Ground-state bootstrap of a ring of quartic oscillators with one diagonal

On the whole of ℝ⁴, with ħ = 1, H = 0.5p_x² + 0.5p_y² + 0.5p_z² + 0.125p_w² + V and
  V = 0.25(x⁴ + y⁴ + z⁴ + w⁴) + 3(x²w² + x²y² + x²z² + y²z² + z²w²) + 0.5(x + y + z + w).
Bound the ground energy E₀ on both sides.

Bounds, including derived ones, are rounded outwards (lower ones down, upper ones up). Widths and growth factors come from the printed numbers, and keep two significant digits.

Expanded, V = 0.25x⁴ + 3x²y² + 3x²z² + 3x²w² + 0.25y⁴ + 3y²z² + 0.25z⁴ + 3z²w² + 0.25w⁴ + 0.5x + 0.5y + 0.5z + 0.5w. The ground state is invariant under (x, z) → (z, x). The partial derivatives of V are
  V_x = x³ + 6xy² + 6xz² + 6xw² + 0.5
  V_y = 6x²y + y³ + 6yz² + 0.5
  V_z = 6x²z + 6y²z + z³ + 6zw² + 0.5
  V_w = 6x²w + 6z²w + w³ + 0.5
Stationarity, ⟨[H, O]⟩ = 0, gives
  O = xp_x: ⟨p_x²⟩ = ⟨x⁴⟩ + 6⟨x²y²⟩ + 6⟨x²z²⟩ + 6⟨x²w²⟩ + 0.5⟨x⟩
  O = yp_y: ⟨p_y²⟩ = 6⟨x²y²⟩ + ⟨y⁴⟩ + 6⟨y²z²⟩ + 0.5⟨y⟩
  O = wp_w: ⟨p_w²⟩ = 24⟨x²w²⟩ + 24⟨z²w²⟩ + 4⟨w⁴⟩ + 2⟨w⟩
  O = p_x: ⟨x³⟩ + 6⟨xy²⟩ + 6⟨xz²⟩ + 6⟨xw²⟩ + 0.5 = 0
  O = p_y: 6⟨x²y⟩ + ⟨y³⟩ + 6⟨yz²⟩ + 0.5 = 0
  O = xp_y − yp_x: 5⟨x³y⟩ − 5⟨xy³⟩ − 6⟨xyw²⟩ + 0.5⟨x⟩ − 0.5⟨y⟩ = 0
So E₀ = ⟨ε⟩, with ε = 0.75x⁴ + 9x²y² + 9x²z² + 9x²w² + 0.75y⁴ + 9y²z² + 0.75z⁴ + 9z²w² + 0.75w⁴ + 0.75x + 0.75y + 0.75z + 0.75w.

Every state has ⟨O†O⟩ ≥ 0, and the ground state also has ⟨O†[H, O]⟩ ≥ 0, as O cannot lower its energy. For O = ∂_x + W, with a polynomial W, these are ⟨P⟩ ≥ 0 and ⟨N⟩ ≥ 0, where
  P = xV_x + W² − W_x, N = ½V_xx − 2WV_x + 0.5W_x² + 0.5W_y² + 0.5W_z² + 0.125W_w², and likewise in the other variables, with their own ⟨p²⟩ from above as the first term of P.

From below:
  O = ∂_x + 0.1 + 1.1x − 0.1x² − 0.3xy − 0.3xz − 0.4xw: P₁ = 1.01x⁴ + 0.06x³y + 0.06x³z + 0.08x³w + 6.09x²y² + 0.18x²yz + 0.24x²yw + 6.09x²z² + 0.24x²zw + 6.16x²w² − 0.22x³ − 0.66x²y − 0.66x²z − 0.88x²w + 1.19x² − 0.06xy − 0.06xz − 0.08xw + 0.92x + 0.3y + 0.3z + 0.4w − 1.09
  O = ∂_y + 0.2 + 1.1y − 0.1x² − 0.3xy − 0.1y² − 0.3yz − 0.1z²: P₂ = 0.01x⁴ + 0.06x³y + 6.11x²y² + 0.06x²yz + 0.02x²z² + 0.06xy³ + 0.18xy²z + 0.06xyz² + 1.01y⁴ + 0.06y³z + 6.11y²z² + 0.06yz³ + 0.01z⁴ − 0.22x²y − 0.66xy² − 0.22y³ − 0.66y²z − 0.22yz² − 0.04x² − 0.12xy + 1.17y² − 0.12yz − 0.04z² + 0.3x + 1.14y + 0.3z − 1.06
  O = ∂_z + 0.1 + 1.1z − 0.3xz − 0.3yz − 0.1z² − 0.4zw: P₃ = 6.09x²z² + 0.18xyz² + 0.06xz³ + 0.24xz²w + 6.09y²z² + 0.06yz³ + 0.24yz²w + 1.01z⁴ + 0.08z³w + 6.16z²w² − 0.66xz² − 0.66yz² − 0.22z³ − 0.88z²w − 0.06xz − 0.06yz + 1.19z² − 0.08zw + 0.3x + 0.3y + 0.92z + 0.4w − 1.09
  O = ∂_w + 0.3 − 0.1x − 0.1z + 1.7w − 0.1x² − 0.7xw − 0.1z² − 0.7zw − 0.2w²: P₄ = 0.01x⁴ + 0.14x³w + 0.02x²z² + 0.14x²zw + 24.53x²w² + 0.14xz²w + 0.98xzw² + 0.28xw³ + 0.01z⁴ + 0.14z³w + 24.53z²w² + 0.28zw³ + 4.04w⁴ + 0.02x³ + 0.02x²z − 0.2x²w + 0.02xz² + 0.28xzw − 2.34xw² + 0.02z³ − 0.2z²w − 2.34zw² − 0.68w³ − 0.05x² + 0.02xz − 0.76xw − 0.05z² − 0.76zw + 2.77w² + 0.64x + 0.64z + 3.42w − 1.61
  ε − 0.5P₁ − 0.5P₂ − 0.5P₃ − 0.125P₄ = 0.23875x⁴ − 0.06x³y − 0.03x³z − 0.0575x³w + 2.9x²y² − 0.12x²yz − 0.12x²yw + 2.8975x²z² − 0.1375x²zw + 2.85375x²w² − 0.03xy³ − 0.09xy²z − 0.12xyz² − 0.03xz³ − 0.1375xz²w − 0.1225xzw² − 0.035xw³ + 0.245y⁴ − 0.03y³z + 2.9y²z² − 0.06yz³ − 0.12yz²w + 0.23875z⁴ − 0.0575z³w + 2.85375z²w² − 0.035zw³ + 0.245w⁴ + 0.1075x³ + 0.44x²y + 0.3275x²z + 0.465x²w + 0.33xy² + 0.3275xz² − 0.035xzw + 0.2925xw² + 0.11y³ + 0.33y²z + 0.44yz² + 0.1075z³ + 0.465z²w + 0.2925zw² + 0.085w³ − 0.56875x² + 0.09xy + 0.0575xz + 0.135xw − 0.585y² + 0.09yz − 0.56875z² + 0.135zw − 0.34625w² − 0.09x − 0.12y − 0.09z − 0.0775w + 1.82125
This is 1.23 plus a sum of squares, whose exact Gram matrix has size 14.
Hence E₀ ≥ 1.23.

From above:
  O = ∂_x + 3.8x: N₅ = −7.6x⁴ − 45.6x²y² − 45.6x²z² − 45.6x²w² + 1.5x² + 3y² + 3z² + 3w² − 3.8x + 7.22
  O = ∂_y + 3.3y + 0.1w: N₆ = −39.6x²y² − 1.2x²yw − 6.6y⁴ − 0.2y³w − 39.6y²z² − 1.2yz²w + 3x² + 1.5y² + 3z² − 3.3y − 0.1w + 5.44625
  O = ∂_z + 3.8z: N₇ = −45.6x²z² − 45.6y²z² − 7.6z⁴ − 45.6z²w² + 3x² + 3y² + 1.5z² + 3w² − 3.8z + 7.22
  O = ∂_w + 0.1y + 6.3w: N₈ = −1.2x²yw − 75.6x²w² − 1.2yz²w − 0.2yw³ − 75.6z²w² − 12.6w⁴ + 3x² + 3z² + 1.5w² − 0.1y − 6.3w + 4.96625
  −ε − 0.14N₅ − 0.16N₆ − 0.14N₇ − 0.092N₈ + 0.09V_x + 0.09V_y + 0.09V_z + 0.08V_w = 0.314x⁴ + 3.72x²y² + 0.3024x²yw + 3.768x²z² + 4.3392x²w² + 0.306y⁴ + 0.032y³w + 3.72y²z² + 0.3024yz²w + 0.0184yw³ + 0.314z⁴ + 4.3392z²w² + 0.4092w⁴ + 0.09x³ + 0.54x²y + 0.54x²z + 0.48x²w + 0.54xy² + 0.54xz² + 0.54xw² + 0.09y³ + 0.54y²z + 0.54yz² + 0.09z³ + 0.48z²w + 0.54zw² + 0.08w³ − 1.386x² − 1.08y² − 1.386z² − 0.978w² − 0.218x − 0.2128y − 0.218z − 0.1544w − 3.174895
This is −5 plus a sum of squares, whose exact Gram matrix has size 15.
Hence E₀ ≤ 5.

Give weight 1 to x, y, z and w and weight 2 to each momentum. Both conditions, for all O up to a total weight, and stationarity, for products of two such O, form a semidefinite program in the moments. Its least and greatest ⟨H⟩ bound E₀, and its duals are checked exactly. The width between the bounds is relative to the zero-point energy, E₀ − min V ≈ 3.09.

constraints | free moments | lower | upper | width | seconds
⟨V⟩ with position moments only | 45 | −0.6293 | none | — | 0.05
weight 2, without ⟨O†[H, O]⟩ ≥ 0 | 39 | 1.38 | none | — | 0.08
weight 2 (19 operators) | 63 | 1.38 | 4.78 | 1.1 | 0.2
weight 3 (55 operators) | 235 | 2.448 | 2.57 | 0.039 | 8

Trial states give E₀ ≤ 2.517 (Hartree product) and E₀ ≤ 2.460 (15 oscillator states a variable).

With constraints left out at weight 3, each bound's distance from the opposite end of the best interval, [2.448, 2.460], grows by the factor in brackets:

restriction | lower | upper
no O above weight 2 mixes three variables | 2.448 (×1.0) | 2.57 (×1.0)
⟨O†O⟩ only without momenta | 0.39 (×170) | 3.80 (×11)
⟨O†[H, O]⟩ ≥ 0 only to weight 2, stationarity kept | 1.38 (×90) | 4.78 (×19)
no O of weight 3 acts on y | 1.98 (×40) | 3.69 (×10)
no O of weight 3 acts on w | 2.20 (×22) | 3.31 (×7.1)

The same constraints bound other means. The further columns are uncertified.

mean of | certified at weight 3 | a loose optimum at weight 2, without ⟨O†[H, O]⟩ ≥ 0 | Hartree product state
x | [−0.132, −0.103] | −0.062 | −0.11
y | [−0.177, −0.129] | −0.080 | −0.14
w | [−0.182, −0.142] | −0.086 | −0.15
x² | [0.242, 0.268] | 0.42 | 0.24
y² | [0.280, 0.316] | 0.46 | 0.28
w² | [0.158, 0.183] | 0.29 | 0.16
xy | [0.007, 0.021] | 0.0012 | 0.014
zw | [0.010, 0.022] | 0.0020 | 0.016
yw | [0.013, 0.039] | 0.0070 | 0.021

O = x − z − 0.03x² + 0.1xy + 0.29xw − 0.1yz + 0.03z² − 0.29zw + 0.02x³ − 0.02z³ has zero mean, ⟨O[H, O]⟩ ≤ 0.9601 and ⟨O²⟩ ≥ 0.437, so E₁ − E₀ ≤ 2.198 (diagonalization gives 0.879). The variance of x is at least 0.224, so the dipole sum rule makes its polarizability at least 4 × 0.224² ≥ 0.200. The harmonic approximation min V + ½Σω, with min V ≈ −0.629 and ω ≈ 0.65, 1.30, 2.66, 2.72, gives 3.036, which is provably too high.